A lower bound worked in full for H₂SiSe, (4e, 4o)

The model geometry is planar C2v, with these bond lengths in Å: Si–Se 2.08; each Si–H 1.49. Angle: H1–Si–H2 110°. H is the Coulomb Hamiltonian of 4 electrons in the 4 natural orbitals of a ¹A₁ CASSCF/cc-pVDZ solution, with 23 inner orbitals (12 a₁, 1 a₂, 4 b₁, 6 b₂) kept full.

Orbitals (C2v labels; main atomic weights):
1 (a₁): σ(Si–Se); Se 4p 63%, Si 3p 17%
2 (b₁): π(Si–Se); Se 4p 70%, Si 3p 29%
3 (b₁): π*(Si–Se); Si 3p 61%, Se 4p 30%
4 (a₁): σ*(Si–Se); Se 4p 34%, Si 3s 26%, Si 3p 17%, non-valence 12%

With E_pq = Σ_σ a†_pσ a_qσ, and leaving out the constant energy of the nuclei and inner orbitals, H = Σ h_pq E_pq + ½ Σ (pq|rs)(E_pq E_rs − δ_qr E_ps). The integrals below, rounded to whole millihartrees (mEh), define this finite model, whose lower bounds say nothing about the continuum. Those not related to them by permutation symmetry are zero.
h₁₁ = −1572, h₂₂ = −1368, h₃₃ = −1102, h₄₄ = −1045, h₁₄ = −32, h₂₃ = −89
(11|11) = 418, (22|22) = 351, (33|33) = 342, (44|44) = 400, (11|22) = 345, (11|33) = 339, (11|44) = 398, (22|33) = 327, (22|44) = 342, (33|44) = 343
(12|12) = 27, (13|13) = 34, (14|14) = 91, (23|23) = 86, (24|24) = 21, (34|34) = 34
(11|14) = 6, (11|23) = 19, (12|13) = −9, (12|24) = −3, (12|34) = 24, (13|24) = 10, (13|34) = −21, (14|22) = 11, (14|23) = 69, (14|33) = −16, (14|44) = −6, (22|23) = 35, (23|44) = 8, (24|34) = −5

Enclose its lowest singlet energy E by a trial state and a certificate short enough to check.

Energy bounds are rounded outwards (lower ones down, upper ones up), and floors on eigenvalues and the certificate's constant are rounded down. Gaps come from the printed energies.

The determinant Φ with occupations |2200⟩ has E₀ = 2h₁₁ + 2h₂₂ + (11|11) + (22|22) + 4(11|22) − 2(12|12) = −3785. These orthogonal functions have its spin:
E₃₂E₄₁Φ, with squared norm 4 and coupling to Φ −2(13|24) + 4(14|23) = 256
E₃₂²Φ/2, with coupling to Φ (23|23) = 86, lies −2h₂₂ + 2h₃₃ − (22|22) + (33|33) − 4(11|22) + 4(11|33) + 2(12|12) − 2(13|13) = 485 above it
E₄₁²Φ/2, with coupling to Φ (14|14) = 91
E₃₁²Φ/2, with coupling to Φ (13|13) = 34
E₃₁²E₄₂²Φ/4, with coupling to Φ 0
On Φ and these, H − E₀ has the lower triangle [0; 256, 3644; 86, 228, 485; 91, 228, 0, 1036; 34, −68, 27, 34, 674; 0, 256, 91, 86, 21, 1537]. The coefficients 1, −0.06, −0.14, −0.07, −0.05, 0.02 give E ≤ −3785 − 36.3926/1.0418 ≤ −3819.93. Full CI, which is numerically exact, gives E ≤ −3821.656, so the correlation energy E₀ − E is 36.656 mEh.

On 4 electrons, H is a sum over pairs of K = (h + h′)/3 + v, where h and h′ act on the pair's two electrons and v is their repulsion. A singlet has on average 3 singlet and 3 triplet pairs. Each costs at least K's lowest eigenvalue for its spin (the D condition). The normalized pair 11 has 2×(−1572)/3 + 418 = −630.0, and 12 has (−1572 − 1368)/3 + 345 ± 27. Here are K's blocks, as rounded lower triangles, each with a floor on its eigenvalues that was proved by exact elimination.
Singlet 11, 14, 22, 23, 33, 44: [−630.0; −6.6, −383.3; 27.0, −4.2, −561.0; −12.7, 34.0, 7.5, −410.3; 34.0, −29.7, 86.0, −42.0, −392.7; 91.0, −23.6, 21.0, −7.1, 34.0, −296.7] ≥ −658.6
Singlet 12, 13, 24, 34: [−608.0; −19.7, −518.3; −2.7, 93.0, −441.3; 79.0, −47.7, −26.7, −338.7] ≥ −630.8
Triplet 12, 13, 24, 34: [−662.0; −1.7, −586.3; −3.3, −45.0, −483.3; −59.0, 5.7, −16.7, −406.7] ≥ −675.3
Triplet 14, 23: [−565.3; 14.0, −582.3] ≥ −590.3
So E ≥ −3×658.6 − 3×675.3 = −4001.7, a gap of 491% of the correlation energy.

Holes give the Q condition. The full shell has the Fock elements F₁₁ = −1572 + 418 + 2×345 − 27 + 2×339 − 34 + 2×398 − 91 = 858, F₂₂ = −1368 + 351 + 2×345 − 27 + 2×327 − 86 + 2×342 − 21 = 877, F₃₃ = −1102 + 342 + 2×339 − 34 + 2×327 − 86 + 2×343 − 34 = 1104, F₄₄ = −1045 + 400 + 2×398 − 91 + 2×342 − 21 + 2×343 − 34 = 1375, F₁₄ = −18 and F₂₃ = 14, and the energy tr(h + F) = −873. Its 4 holes have −F for h and the same repulsion, and form 3 singlet and 3 triplet pairs.
Singlet 11, 14, 22, 23, 33, 44: [−154.0; 17.0, −255.3; 27.0, −4.2, −233.7; −12.7, 34.0, 42.9, −247.3; 34.0, −29.7, 86.0, −6.6, −394.0; 91.0, 0, 21.0, −7.1, 34.0, −516.7] ≥ −542.8
Singlet 12, 13, 24, 34: [−206.3; 5.3, −281.0; 14.0, 93.0, −387.7; 79.0, −31.0, −1.7, −449.3] ≥ −479.5
Triplet 12, 13, 24, 34: [−260.3; 23.3, −349.0; −20.0, −45.0, −429.7; −59.0, −11.0, 8.3, −517.3] ≥ −530.5
Triplet 14, 23: [−437.3; 14.0, −419.3] ≥ −445.0
So E ≥ −873 − 3×542.8 − 3×530.5 = −4092.9, a gap of 740%.

Subtracting squares first does better. Let γ_pq = ⟨E_pq⟩ and Γ_pq,rs = Σ_στ ⟨a†_pσ a†_qτ a_sτ a_rσ⟩ = Γ_qp,sr = Γ_rs,pq in a real state, so that ⟨H⟩ = Σ h_pq γ_pq + ½ Σ (pr|qs) Γ_pq,rs. ‖B‖² is ⟨B†B⟩ summed over any spin components, P†_pq = a†_p↑a†_q↓ + a†_q↑a†_p↓ (one term if p = q), and T†_pq creates a normalized triplet pair.
s₁ = ‖T†₁₄‖² = 3 − 1.5γ₁₁ − 1.5γ₄₄ + 0.5Γ₁₄,₁₄ − 0.5Γ₁₄,₄₁
s₂ = ‖E₂₃ + 0.73E₁₄ + 0.24E₃₂ + 0.18E₄₁‖² = 0.0324γ₁₁ + 0.0576γ₂₂ + γ₃₃ + 0.5329γ₄₄ + 0.5653Γ₁₄,₄₁ + 1.0576Γ₂₃,₃₂ + 0.2628Γ₁₁,₄₄ + 0.7104Γ₁₂,₄₃ + 1.5464Γ₁₃,₄₂ + 0.48Γ₂₂,₃₃
s₃ = ‖P†₁₁ + 0.5P†₂₂ + 0.15P†₃₃ + 0.11P†₄₄‖² = 1.2846 − γ₁₁ − 0.25γ₂₂ − 0.0225γ₃₃ − 0.0121γ₄₄ + 0.5Γ₁₁,₁₁ + 0.125Γ₂₂,₂₂ + 0.01125Γ₃₃,₃₃ + 0.00605Γ₄₄,₄₄ + 0.5Γ₁₁,₂₂ + 0.15Γ₁₁,₃₃ + 0.11Γ₁₁,₄₄ + 0.075Γ₂₂,₃₃ + 0.055Γ₂₂,₄₄ + 0.0165Γ₃₃,₄₄
s₄ = ‖P†₁₃ − 0.45P†₁₂ − 0.23P†₂₄ − 0.08P†₃₄‖² = 2.5236 − 1.2025γ₁₁ − 0.2554γ₂₂ − 1.0064γ₃₃ − 0.0593γ₄₄ − 0.047γ₁₄ + 0.8632γ₂₃ + 0.2025Γ₁₂,₁₂ + 0.2025Γ₁₂,₂₁ + Γ₁₃,₁₃ + Γ₁₃,₃₁ + 0.0529Γ₂₄,₂₄ + 0.0529Γ₂₄,₄₂ + 0.0064Γ₃₄,₃₄ + 0.0064Γ₃₄,₄₃ − 0.9Γ₁₂,₁₃ + 0.207Γ₁₂,₂₄ − 0.9Γ₁₂,₃₁ + 0.072Γ₁₂,₃₄ + 0.207Γ₁₂,₄₂ + 0.072Γ₁₂,₄₃ − 0.46Γ₁₃,₂₄ − 0.16Γ₁₃,₃₄ − 0.46Γ₁₃,₄₂ − 0.16Γ₁₃,₄₃ + 0.0368Γ₂₄,₃₄ + 0.0368Γ₂₄,₄₃
s₅ = ‖E₁₃ + 0.94E₁₂ − 0.61E₂₄ − 0.29E₂₁‖² = 0.0841γ₁₁ + 0.8836γ₂₂ + γ₃₃ + 0.3721γ₄₄ + 0.3538γ₁₄ + 1.88γ₂₃ + 0.9677Γ₁₂,₂₁ + Γ₁₃,₃₁ + 0.3721Γ₂₄,₄₂ − 0.5452Γ₁₁,₂₂ − 0.58Γ₁₁,₂₃ + 0.3538Γ₁₂,₂₄ + 1.88Γ₁₂,₃₁ − 1.1468Γ₁₄,₂₂ − 1.22Γ₁₄,₃₂
s₆ = ‖E₁₄ + 0.12E₃₂ − 0.11E₃₃ + 0.09E₄₁‖² = 0.0081γ₁₁ + 0.0144γ₂₂ + 0.0121γ₃₃ + γ₄₄ − 0.0264γ₂₃ + 1.0081Γ₁₄,₄₁ + 0.0144Γ₂₃,₃₂ + 0.0121Γ₃₃,₃₃ + 0.18Γ₁₁,₄₄ + 0.24Γ₁₂,₄₃ + 0.0216Γ₁₃,₄₂ − 0.2398Γ₁₃,₄₃ − 0.0264Γ₂₃,₃₃
s₇ = ‖E₁₂ + 0.61E₄₃ − 0.51E₂₁ − 0.47E₃₄‖² = 0.2601γ₁₁ + γ₂₂ + 0.3721γ₃₃ + 0.2209γ₄₄ + 1.2601Γ₁₂,₂₁ + 0.593Γ₃₄,₄₃ − 1.02Γ₁₁,₂₂ + 1.6994Γ₁₃,₂₄ − 1.5622Γ₁₄,₂₃ − 0.5734Γ₃₃,₄₄
s₈ = ‖E₂₄ + 0.51E₁₃ − 0.12E₂₁ + 0.07E₁₂‖² = 0.0144γ₁₁ + 0.0049γ₂₂ + 0.2601γ₃₃ + γ₄₄ − 0.24γ₁₄ + 0.0714γ₂₃ + 0.0193Γ₁₂,₂₁ + 0.2601Γ₁₃,₃₁ + Γ₂₄,₄₂ − 0.0168Γ₁₁,₂₂ − 0.1224Γ₁₁,₂₃ − 0.24Γ₁₂,₂₄ + 0.0714Γ₁₂,₃₁ + 0.14Γ₁₄,₂₂ + 1.02Γ₁₄,₃₂
s₉ = ‖P†₂₂ − 0.51P†₁₁ + 0.11P†₃₃ − 0.01P†₄₄‖² = 1.2723 − 0.2601γ₁₁ − γ₂₂ − 0.0121γ₃₃ − 0.0001γ₄₄ + 0.13005Γ₁₁,₁₁ + 0.5Γ₂₂,₂₂ + 0.00605Γ₃₃,₃₃ + 0.00005Γ₄₄,₄₄ − 0.51Γ₁₁,₂₂ − 0.0561Γ₁₁,₃₃ + 0.0051Γ₁₁,₄₄ + 0.11Γ₂₂,₃₃ − 0.01Γ₂₂,₄₄ − 0.0011Γ₃₃,₄₄
s₁₀ = ‖P†₁₂ + 0.45P†₁₃ + 0.1P†₃₄ − 0.06P†₂₄‖² = 2.4322 − 1.2025γ₁₁ − 1.0036γ₂₂ − 0.2125γ₃₃ − 0.0136γ₄₄ + 0.03γ₁₄ − 0.888γ₂₃ + Γ₁₂,₁₂ + Γ₁₂,₂₁ + 0.2025Γ₁₃,₁₃ + 0.2025Γ₁₃,₃₁ + 0.0036Γ₂₄,₂₄ + 0.0036Γ₂₄,₄₂ + 0.01Γ₃₄,₃₄ + 0.01Γ₃₄,₄₃ + 0.9Γ₁₂,₁₃ − 0.12Γ₁₂,₂₄ + 0.9Γ₁₂,₃₁ + 0.2Γ₁₂,₃₄ − 0.12Γ₁₂,₄₂ + 0.2Γ₁₂,₄₃ − 0.054Γ₁₃,₂₄ + 0.09Γ₁₃,₃₄ − 0.054Γ₁₃,₄₂ + 0.09Γ₁₃,₄₃ − 0.012Γ₂₄,₃₄ − 0.012Γ₂₄,₄₃

In ⟨H⟩ − 43.7s₁ − 115.2s₂ − 142.9s₃ − 52s₄ − 9s₅ − 144s₆ − 30s₇ − 65s₈ − 20.3s₉ − 11s₁₀, these coefficients change:
constant: −3×43.7 − 1.2846×142.9 − 2.5236×52 − 1.2723×20.3 − 2.4322×11 ≥ −498.48
γ₁₁: −1572 + 1.5×43.7 − 0.0324×115.2 + 142.9 + 1.2025×52 − 0.0841×9 − 0.0081×144 − 0.2601×30 − 0.0144×65 + 0.2601×20.3 + 1.2025×11 ≈ −1296.91
γ₂₂: −1368 − 0.0576×115.2 + 0.25×142.9 + 0.2554×52 − 0.8836×9 − 0.0144×144 − 30 − 0.0049×65 + 20.3 + 1.0036×11 ≈ −1334.63
γ₃₃: −1102 − 115.2 + 0.0225×142.9 + 1.0064×52 − 9 − 0.0121×144 − 0.3721×30 − 0.2601×65 + 0.0121×20.3 + 0.2125×11 ≈ −1197.88
γ₄₄: −1045 + 1.5×43.7 − 0.5329×115.2 + 0.0121×142.9 + 0.0593×52 − 0.3721×9 − 144 − 0.2209×30 − 65 + 0.0001×20.3 + 0.0136×11 ≈ −1254.85
γ₁₄: −64 + 0.047×52 − 0.3538×9 + 0.24×65 − 0.03×11 ≈ −49.47
γ₂₃: −178 − 0.8632×52 − 1.88×9 + 0.0264×144 − 0.0714×65 + 0.888×11 ≈ −230.88
Γ₁₁,₁₁: 209 − 0.5×142.9 − 0.13005×20.3 ≈ 134.91
Γ₁₂,₁₂: 345 − 0.2025×52 − 11 = 323.47
Γ₁₂,₂₁: 27 − 0.2025×52 − 0.9677×9 − 1.2601×30 − 0.0193×65 − 11 ≈ −42.3
Γ₁₃,₁₃: 339 − 52 − 0.2025×11 ≈ 284.77
Γ₁₃,₃₁: 34 − 52 − 9 − 0.2601×65 − 0.2025×11 ≈ −46.13
Γ₁₄,₁₄: 398 − 0.5×43.7 = 376.15
Γ₁₄,₄₁: 91 + 0.5×43.7 − 0.5653×115.2 − 1.0081×144 ≈ −97.44
Γ₂₂,₂₂: 175.5 − 0.125×142.9 − 0.5×20.3 ≈ 147.49
Γ₂₃,₃₂: 86 − 1.0576×115.2 − 0.0144×144 ≈ −37.91
Γ₂₄,₂₄: 342 − 0.0529×52 − 0.0036×11 ≈ 339.21
Γ₂₄,₄₂: 21 − 0.0529×52 − 0.3721×9 − 65 − 0.0036×11 ≈ −50.14
Γ₃₃,₃₃: 171 − 0.01125×142.9 − 0.0121×144 − 0.00605×20.3 ≈ 167.53
Γ₃₄,₃₄: 343 − 0.0064×52 − 0.01×11 ≈ 342.56
Γ₃₄,₄₃: 34 − 0.0064×52 − 0.593×30 − 0.01×11 ≈ 15.77
Γ₄₄,₄₄: 200 − 0.00605×142.9 − 0.00005×20.3 ≈ 199.13
Γ₁₁,₂₂: 27 − 0.5×142.9 + 0.5452×9 + 1.02×30 + 0.0168×65 + 0.51×20.3 ≈ 2.5
Γ₁₁,₂₃: −18 + 0.58×9 + 0.1224×65 ≈ −4.82
Γ₁₁,₃₃: 34 − 0.15×142.9 + 0.0561×20.3 ≈ 13.7
Γ₁₁,₄₄: 91 − 0.2628×115.2 − 0.11×142.9 − 0.18×144 − 0.0051×20.3 ≈ 18.98
Γ₁₂,₁₃: 38 + 0.9×52 − 0.9×11 = 74.9
Γ₁₂,₂₄: −6 − 0.207×52 − 0.3538×9 + 0.24×65 + 0.12×11 ≈ −3.03
Γ₁₂,₃₁: −18 + 0.9×52 − 1.88×9 − 0.0714×65 − 0.9×11 ≈ −2.66
Γ₁₂,₃₄: 20 − 0.072×52 − 0.2×11 ≈ 14.06
Γ₁₂,₄₂: 22 − 0.207×52 + 0.12×11 ≈ 12.56
Γ₁₂,₄₃: 138 − 0.7104×115.2 − 0.072×52 − 0.24×144 − 0.2×11 ≈ 15.66
Γ₁₃,₂₄: 48 + 0.46×52 − 1.6994×30 + 0.054×11 ≈ 21.53
Γ₁₃,₃₄: −42 + 0.16×52 − 0.09×11 = −34.67
Γ₁₃,₄₂: 138 − 1.5464×115.2 + 0.46×52 − 0.0216×144 + 0.054×11 ≈ −18.74
Γ₁₃,₄₃: −32 + 0.16×52 + 0.2398×144 − 0.09×11 ≈ 9.86
Γ₁₄,₂₂: −6 + 1.1468×9 − 0.14×65 ≈ −4.78
Γ₁₄,₂₃: 48 + 1.5622×30 ≈ 94.87
Γ₁₄,₃₂: 20 + 1.22×9 − 1.02×65 = −35.32
Γ₂₂,₃₃: 86 − 0.48×115.2 − 0.075×142.9 − 0.11×20.3 ≈ 17.75
Γ₂₂,₄₄: 21 − 0.055×142.9 + 0.01×20.3 ≈ 13.34
Γ₂₃,₃₃: 0.0264×144 ≈ 3.8
Γ₂₄,₃₄: 16 − 0.0368×52 + 0.012×11 ≈ 14.22
Γ₂₄,₄₃: −10 − 0.0368×52 + 0.012×11 ≈ −11.78
Γ₃₃,₄₄: 34 − 0.0165×142.9 + 0.5734×30 + 0.0011×20.3 ≈ 48.87
Sharing each, unrounded, among its equal moments gives new integrals, and a new K.
Singlet 11, 14, 22, 23, 33, 44: [−594.78; −3.17, −571.88; 2.50, −3.38, −594.78; −3.41, 29.77, −4.92, −555.08; 13.70, −29.70, 17.75, −51.73, −463.53; 18.98, −20.15, 13.34, −7.07, 48.87, −438.30] ≥ −597.62
Singlet 12, 13, 24, 34: [−596.01; −2.36, −592.96; −3.48, 1.40, −574.09; 14.86, −20.65, −37.26, −459.25] ≥ −597.63
Triplet 12, 13, 24, 34: [−511.41; 0.30, −500.69; 0.45, 20.14, −473.81; −0.80, −14.02, −25.48, −490.79] ≥ −511.50
Triplet 14, 23: [−377.00; 65.09, −479.26] ≥ −510.91
So E ≥ −498.48 − 3×597.63 − 3×511.50 = −3825.87, a gap of 11%, and with the short trial state −3825.87 ≤ E ≤ −3819.93.

What each square buys, with the weights optimized afresh each time:
square | E ≥ with those up to it | E ≥ with all but it
s₁ | −3944.0 | −3863.8
s₂ | −3907.7 | −3889.6
s₃ | −3882.3 | −3880.9
s₄ | −3863.2 | −3850.0
s₅ | −3851.3 | −3836.8
s₆ | −3842.0 | −3838.5
s₇ | −3838.6 | −3836.8
s₈ | −3830.0 | −3835.1
s₉ | −3829.2 | −3830.0
s₁₀ | −3825.8 | −3829.2

A semidefinite program over all squares of aa, a†a† and a†a (DQG) certifies −3822.890 (a gap of 3.4%, in 0.06 s). Adding T1 and T2′, the sums of two squares of cubic operators whose three-electron terms cancel, gives −3821.660 (a gap of 0.011%, in 0.2 s).